A copper complex with 11 nuclei, in a field

An electron spin 1/2 has H = 200 Sᶻ + Σ A S·I (model values, MHz) with 1 × ⁶³Cu (I = 3/2, A = 60), 8 × ¹H (I = 1/2, A = −3) and 2 × ¹H (I = 1/2, A = −4). Bound the lowest energy E at M = Sᶻ + Σ Iᶻ = −4, 0 and 5.

Bounds are rounded outwards (lower ones down, upper ones up), and the pieces' minima and the coefficients in Hψ/ψ are rounded down. Gains and percentages come from the printed bounds.

A star of bonds has no sign problem, so by Perron–Frobenius each group's total spin K is maximal in the lowest state, K = (3/2, 4, 1). Give each a piece A S·K + βSᶻ − μm, with m = Sᶻ + Kᶻ. These sum to H − μM if Σβ = 200 + 2μ, and then E ≥ μM + the sum of their minima. Their lower Breit–Rabi levels are −A/4 − μm − ½√(A²(K+½)² + 2Aβm + β²), or AK/2 ± β/2 − μm in the stretched states m = ±(K+½). With μ = 0, β = (200, 0, 0) gives E ≥ −155.000 − 6.000 − 2.000 = −163 at every M.

Barta's bound is E ≥ min Hψ/ψ for any ψ > 0, with the off-diagonal elements made negative. View a group as 2K qubits with n up, and take ψ = Π zⁿ. To the diagonal energy, flip-flops add −Σ|A|z(2K − n)/2 with the electron up, and −Σ|A|n/(2z) with it down.

M = −4. The basis state Sᶻ = −1/2, Kᶻ = (3/2, −4, −1) gives E ≤ −(200 + 60×3/2 + 3×4 + 4×1)/2 = −153. With μ = −23.9 the minima are:
  A = 60, β = 215, at m = 0: −15 − ½√(120² + 215²) ≥ −138.111
  A = −3, β = −35.2, at m = −7/2: 0.75 − 83.65 − ½√(13.5² − 739.2 + 35.2²) ≥ −95.959
  A = −4, β = −27.6, at m = −1/2: 1 − 11.95 − ½√(6² − 110.4 + 27.6²) ≥ −24.059
So E ≥ −138.111 − 95.959 − 24.059 + 95.6 = −162.529. With z = (2.7, 0.035, 0.28), Hψ/ψ is at least:
  electron up, Σn = 2: −181.54 + 111n₁ − 1.448n₂ − 1.44n₃, least at (0, 2, 0): −184.436
  electron down, Σn = 3: −63 − 41.112n₁ − 41.358n₂ − 5.143n₃, least at (0, 3, 0): −187.074
So E ≥ −187.074 by Barta. Diagonalizing 15 states certifies [−162.4896, −162.4895], with ⟨Kᶻ⟩ ≈ (1.47, −4.00, −1.00).

M = 0. The basis state Sᶻ = −1/2, Kᶻ = (3/2, 0, −1) gives E ≤ −(200 + 60×3/2 + 4×1)/2 = −147. With μ = 1.2 the minima are:
  A = 60, β = 171.4, at m = 1: −15 − 1.2 − ½√(120² + 20568 + 171.4²) ≥ −143.033
  A = −3, β = 24, at m = −1/2: 0.75 + 0.6 − ½√(13.5² + 72 + 24²) ≥ −13.058
  A = −4, β = 7, at m = −1/2: 1 + 0.6 − ½√(6² + 28 + 7²) ≥ −3.716
So E ≥ −143.033 − 13.058 − 3.716 = −159.807. With z = (2.5, 2.5, 1.8), Hψ/ψ is at least:
  electron up, Σn = 6: −199.2 + 105n₁ + 2.25n₂ + 1.6n₃, least at (0, 4, 2): −187
  electron down, Σn = 7: −63 − 42n₁ + 0.9n₂ + 0.888n₃, least at (3, 2, 2): −185.424
So E ≥ −187 by Barta. Diagonalizing 24 states certifies [−157.0860, −157.0859], with ⟨Kᶻ⟩ ≈ (1.46, −0.03, −0.97).

M = 5. The basis state Sᶻ = −1/2, Kᶻ = (3/2, 4, 0) gives E ≤ −(200 + 60×3/2 − 3×4)/2 = −139. With μ = 2 the minima are:
  A = 60, β = 161, at m = 1: −15 − 2 − ½√(120² + 19320 + 161²) ≥ −139.108
  A = −3, β = 29, at m = 7/2: 0.75 − 7 − ½√(13.5² − 609 + 29²) ≥ −16.427
  A = −4, β = 14, at m = 1/2: 1 − 1 − ½√(6² − 56 + 14²) ≥ −6.634
So E ≥ −139.108 − 16.427 − 6.634 + 10 = −152.169. With z = (3.979, 100.6, 75.69), Hψ/ψ is at least:
  electron up, Σn = 11: −1805.07 + 149.37n₁ + 149.4n₂ + 149.38n₃, least at (3, 6, 2): −161.8
  electron down, Σn = 12: −63 − 37.54n₁ + 1.485n₂ + 1.973n₃, least at (3, 8, 1): −161.767
So E ≥ −161.8 by Barta. Diagonalizing 9 states certifies [−149.5529, −149.5528], with ⟨Kᶻ⟩ ≈ (1.46, 3.98, 0.02).

Each bound's distance from the upper end of E's enclosure, relative to that end's gain below the basis state. The last two bounds optimize a log ψ that is quadratic in the n's:
M | gain | pieces | Barta | quadratic, lower | quadratic, upper
−4 | 9.4895 | 0.42% | 259% | −162.4896 (<0.01%) | −162.4895 (<0.01%)
0 | 10.0859 | 27% | 297% | −158.06 (9.7%) | −157.0840 (0.019%)
5 | 10.5528 | 25% | 116% | −149.5529 (<0.01%) | −149.5528 (<0.01%)